An electron and a repulsive charge in a disc with a magnetic field: hypervirial bounds

In effective atomic units, H = ½(−i∇ + A)² + 1/r acts in the 2D continuum region r < 3, with ψ = 0 at r = 3. The vector potential A_φ = 0.25r describes a uniform field B = 0.5. States go as e^(imφ). Use moments of the density to locate E, the second level with m = −1, and its force on the wall at r = R = 3, meaning −∂E/∂R at fixed potential. Levels are counted within that sector.

Bounds, including intermediate ones, are rounded outwards (lower ones down, upper ones up). Gaps come from the printed numbers.

Here ½(m/r + A_φ)² = 0.5/r² − 0.25 + 0.03125r². With r = 3x and e = 18E, u = √r × (radial function) obeys −u″ + Qu = eu, where Q = (3/4)/x² + 6/x − 9/2 + (81/16)x². Let ∫u² dx = 1 and w = u′(1)². For g(0) = 0, the commutator with g∂ + ∂g gives ⟨Dg⟩ = g(1)w, where Dg = ½g‴ + 2(e − Q)g′ − Q′g. So
  g = x: w = 2e − 6⟨1/x⟩ + 9 − (81/4)⟨x²⟩
  g = x²: w = 4e⟨x⟩ − (3/2)⟨1/x⟩ − 18 + 18⟨x⟩ − (243/8)⟨x³⟩
  g = x³: w = 6e⟨x²⟩ − 30⟨x⟩ + 27⟨x²⟩ − (81/2)⟨x⁴⟩
  g = x⁴: w = 8e⟨x³⟩ + (15/2)⟨x⟩ − 42⟨x²⟩ + 36⟨x³⟩ − (405/8)⟨x⁵⟩
  g = x⁵: w = 10e⟨x⁴⟩ + 24⟨x²⟩ − 54⟨x³⟩ + 45⟨x⁴⟩ − (243/4)⟨x⁶⟩
  g = x⁶: w = 12e⟨x⁵⟩ + (105/2)⟨x³⟩ − 66⟨x⁴⟩ + 54⟨x⁵⟩ − (567/8)⟨x⁷⟩
  g = x⁷: w = 14e⟨x⁶⟩ + 96⟨x⁴⟩ − 78⟨x⁵⟩ + 63⟨x⁶⟩ − 81⟨x⁸⟩
  g = x⁸: w = 16e⟨x⁷⟩ + (315/2)⟨x⁵⟩ − 90⟨x⁶⟩ + 72⟨x⁷⟩ − (729/8)⟨x⁹⟩
If Dg > 0 inside and g(1) ≤ 0, the two sides have opposite signs, so no level has that e. Dg is linear in e, so checking two energies excludes all between. The windows below are placed knowing the levels, from local-energy bounds.

g = −x² + 9x³ − 87x⁴ + 309x⁵ − 474x⁶ + 330x⁷ − 86x⁸ has g(1) = 0 and
  x·Dg = e(−4x² + 54x³ − 696x⁴ + 3090x⁵ − 5688x⁶ + 4620x⁷ − 1376x⁸) + 3/2 + 18x − (1881/2)x² + 11313x³ − (357381/8)x⁴ + (153009/2)x⁵ − (483813/8)x⁶ + (39033/4)x⁷ + (109611/4)x⁸ − 26730x⁹ + (31347/4)x¹⁰.
At e = 33 that is 3/2 + 18x − (2145/2)x² + 13095x³ − (541125/8)x⁴ + (356949/2)x⁵ − (1985445/8)x⁶ + (648873/4)x⁷ − (72021/4)x⁸ − 26730x⁹ + (31347/4)x¹⁰, which stays above 0.45 on 0 < x < 1, coming closest near x = 0.10.
At e = 41 that is 3/2 + 18x − (2209/2)x² + 13527x³ − (585669/8)x⁴ + (406389/2)x⁵ − (2349477/8)x⁶ + (796713/4)x⁷ − (116053/4)x⁸ − 26730x⁹ + (31347/4)x¹⁰, which stays above 0.19 on 0 < x < 1, coming closest near x = 0.11.
This excludes 33 ≤ e ≤ 41.

g = 2x − 20x² + 176x³ − 927x⁴ + 2399x⁵ − 3124x⁶ + 1984x⁷ − 490x⁸ has g(1) = 0 and
  x·Dg = e(4x − 80x² + 1056x³ − 7416x⁴ + 23990x⁵ − 37488x⁶ + 27776x⁷ − 7840x⁸) + 18 + 378x − (25185/2)x² + (202443/2)x³ − (652641/2)x⁴ + 497475x⁵ − (2829549/8)x⁶ + (93411/4)x⁷ + (372267/2)x⁸ − 160704x⁹ + (178605/4)x¹⁰.
At e = 45 that is 18 + 558x − (32385/2)x² + (297483/2)x³ − (1320081/2)x⁴ + 1577025x⁵ − (16325229/8)x⁶ + (5093091/4)x⁷ − (333333/2)x⁸ − 160704x⁹ + (178605/4)x¹⁰, which stays above 2.4 on 0 < x < 1, coming closest near x = 0.40.
At e = 47 that is 18 + 566x − (32705/2)x² + (301707/2)x³ − (1349745/2)x⁴ + 1625005x⁵ − (16925037/8)x⁶ + (5315299/4)x⁷ − (364693/2)x⁸ − 160704x⁹ + (178605/4)x¹⁰, which stays above 0.4 on 0 < x < 1, coming closest near x = 0.39.
This excludes 45 ≤ e ≤ 47.

Local-energy bounds show that the second level is the only one between e = 47 and 90, with the next Δ ≈ 56.6 higher. For each degree of g, linear programs extend chains of excluded windows inwards from those two values until the steps become small, each aimed part of the way to the known level and checked exactly. On what is left, any g with g(1) = 1 puts w between the extremes of Dg.
degree | new windows | e ≥ | e ≤ | gap/Δ | w ≥ | w ≤ | seconds
4 | 0 | 47 | 90 | 0.76 | – | – | 0.04
6 | 0 | 47 | 90 | 0.76 | – | – | 0.07
8 | 1 | 48 | 90 | 0.74 | – | – | 0.1
10 | 3 | 58 | 90 | 0.57 | – | – | 0.2
12 | 14 | 60.9 | 62.9 | 0.035 | 109.2 | 112.9 | 0.5
14 | 9 | 61.58 | 61.83 | 0.0044 | 110.46 | 110.98 | 0.5
16 | 14 | 61.680 | 61.699 | 3.4e-4 | 110.682 | 110.735 | 0.8
The best of these give 3.4266 ≤ E ≤ 3.4278, and the force w/(2R³) = w/54 lies between 2.04966 and 2.05065.

The eigenfunction has e ≈ 61.7, ⟨1/x⟩ ≈ 2.471, ⟨x⟩ ≈ 0.5280 and ⟨x²⟩ ≈ 0.3376 (uncertified), so the first relation reads w ≈ 123.4 − 14.8 + 9.0 − 6.8 ≈ 111.